Bosons with three-body repulsion on the tetragonal lattice at filling 1/2

Each site of the infinite tetragonal lattice (square layers directly above one another) holds any number of bosons, n = b†b. A site has 4 in-plane bonds and 2 interlayer bonds.
H = −Σ_in-plane K_ij − ½ Σ_interlayer K_ij + Σ u_i, with K_ij = b_i†b_j + h.c. and u = (3/2)n(n − 1) + (10/3)n(n − 1)(n − 2).
Bound e, the lowest energy per site at mean density ⟨n⟩ = 1/2.

Bounds and percentage ranges are rounded outwards (lower ends down, upper ends up), and the tail's coefficients down. Gaps and other percentages come from the printed numbers.

Anderson's bound writes H as a sum of overlapping cluster Hamiltonians h, each at least its lowest level. A chemical potential handles the density: replacing u by v = u + 4n shifts e by 2. Each h conserves N = Σ n, so small N can be diagonalized (levels at or near the minimum are rounded down, to certified floors). For the tail of large N, h is bounded by a sum of one-site floors, since ±K_ij ≤ n_i + n_j.
An in-plane bond has h = −K₁₂ + 0.2(v₁ + v₂). On |1, 1⟩, |2, 0⟩ (symmetrized) it is [1.6, −2; −2, 2.2]. For N = 0…2 the lowest levels are 0, −0.2001, −0.122. For whole n the floor is (2/3)n³ − 1.7n² + (5/6)n ≥ 0.3n − 0.5 on each end, so h ≥ 0.3N − 1, which is at least −0.1 from N = 3 on.
An interlayer bond has 1/2 times the h of an in-plane bond.
So e ≥ −2 + 2 × (−0.2001) − 0.1001 ≥ −2.501.

For the star of bonds around a site, let h be 0.55u + 1.88n at the centre, plus the mean of 0.36u + 1.5n − 2K over its 4 in-plane neighbours, plus the mean of 0.09u + 0.35n − 0.5K over its 2 interlayer neighbours. For N = 0…7 the lowest levels are 0, −0.198, −0.326, −0.3869, −0.3873, −0.33, −0.213, −0.03, and none is below 0.227 from there to N = 13. For whole n the floor is (11/6)n³ − 4.675n² + 2.2216n ≥ n − 1.6201 on the centre, 0.3n³ − 0.765n² + 0.34n ≥ n − 1.98 on each of 4 tips and 0.15n³ − 0.3825n² + 0.1575n ≥ n − 2.015 on each of 2 tips, so h ≥ N − 13.5701, which is at least 0.4299 from N = 14 on. The stars add up to H with u replaced by u + 3.73n, so e ≥ −1.865 − 0.3873 ≥ −2.253.

Trial states bound e from above. The best Gutzwiller product of one-site states that was found has probabilities P(0), P(1), … ≈ 0.565, 0.371, 0.063, 0.001, <0.001, … with |⟨b⟩| = 0.69. From its unrounded amplitudes, on-site energy 0.2252 and hopping −2.3737 give e ≤ −2.148. Products of clusters of 2 sites, holding 1/4 of the in-plane bonds, give −2.152. Those of 4 sites, holding 1/2 of the in-plane bonds, give −2.156.

In the table, a cluster's bonds first have equal weights within a class, each with its share of its ends. Then each u, n and bond gets its own weight. The chemical potential is optimized for every entry. Sectors up to the listed N are certified one by one, on symmetric states, which hold the lowest level by Perron–Frobenius. Gaps from the reweighted bounds to −2.156 are relative to T = 2.38, the size of the hopping energy in the cluster product.
clusters | sites | N ≤ | states in the largest sector | e ≥ (equal) | e ≥ (reweighted) | gap | seconds
bonds | 2, 2 | 24 | 13 | −2.501 | −2.501 | 14% | 0.2
4-rings | 4, 4 | 6 | 24 | −2.344 | −2.344 | 7.9% | 0.07
stars | 7 | 15 | 2981 | −2.254 | −2.253 | 4.1% | 2

Once averaged over the lattice's symmetries, a state has the same ⟨n⟩, ⟨u⟩ and ⟨K⟩ throughout each class, and reweighting exploits that. The optimum of the equally weighted stars has these uncertified averages:
part | averages | its best share of the class's u or K
α: 1 site of degree 6 | ⟨n⟩ = 0.51, ⟨u⟩ = 0.191 | 0.55
β: 4 sites of degree 1 | ⟨n⟩ = 0.50, ⟨u⟩ = 0.169 | 0.36
γ: 2 sites of degree 1 | ⟨n⟩ = 0.46, ⟨u⟩ = 0.147 | 0.09
4 in-plane bonds α–β | ⟨K⟩ = 0.98 | 1.00
2 interlayer bonds α–γ | ⟨K⟩ = 0.94 | 1.00
After reweighting, ⟨u⟩ = 0.178 on sites, ⟨K⟩ = 0.97 on in-plane bonds and ⟨K⟩ = 0.96 on interlayer bonds. Leaving the weights of n or of u unoptimized gives −2.253 or −2.253. With all weights free, also making equivalent sites agree on every P(n) up to n = 4 adds nothing visible. At the reweighted optimum (−2.253) the 7-site cluster has N = 3 and 4 with weights 0.50 and 0.50, and P(n) ≈ 0.555, 0.390, 0.054, 0.001, <0.001, … on a site of degree 6, against 0.564, 0.373, 0.062, 0.001, <0.001, … in the cluster product. Thus −2.253 ≤ e ≤ −2.156, and the Gutzwiller bound is too high by 0.33% to 4.5% of T.

With the hopping scaled by s, using reweighted stars:
s | e ≥ | Gutzwiller e ≤ | its largest |⟨b⟩|
1/4 | −0.479 | −0.432 | 0.64
1/2 | −1.052 | −0.981 | 0.67
3/4 | −1.648 | −1.559 | 0.68
5/4 | −2.862 | −2.744 | 0.69
3/2 | −3.475 | −3.345 | 0.69
2 | −4.706 | −4.557 | 0.70
As e is concave in s, the true hopping energy at s = 1 is at least (−4.706 + 2.156)/1 = −2.55 and at most (−2.156 + 0.479)/0.75 = −2.236.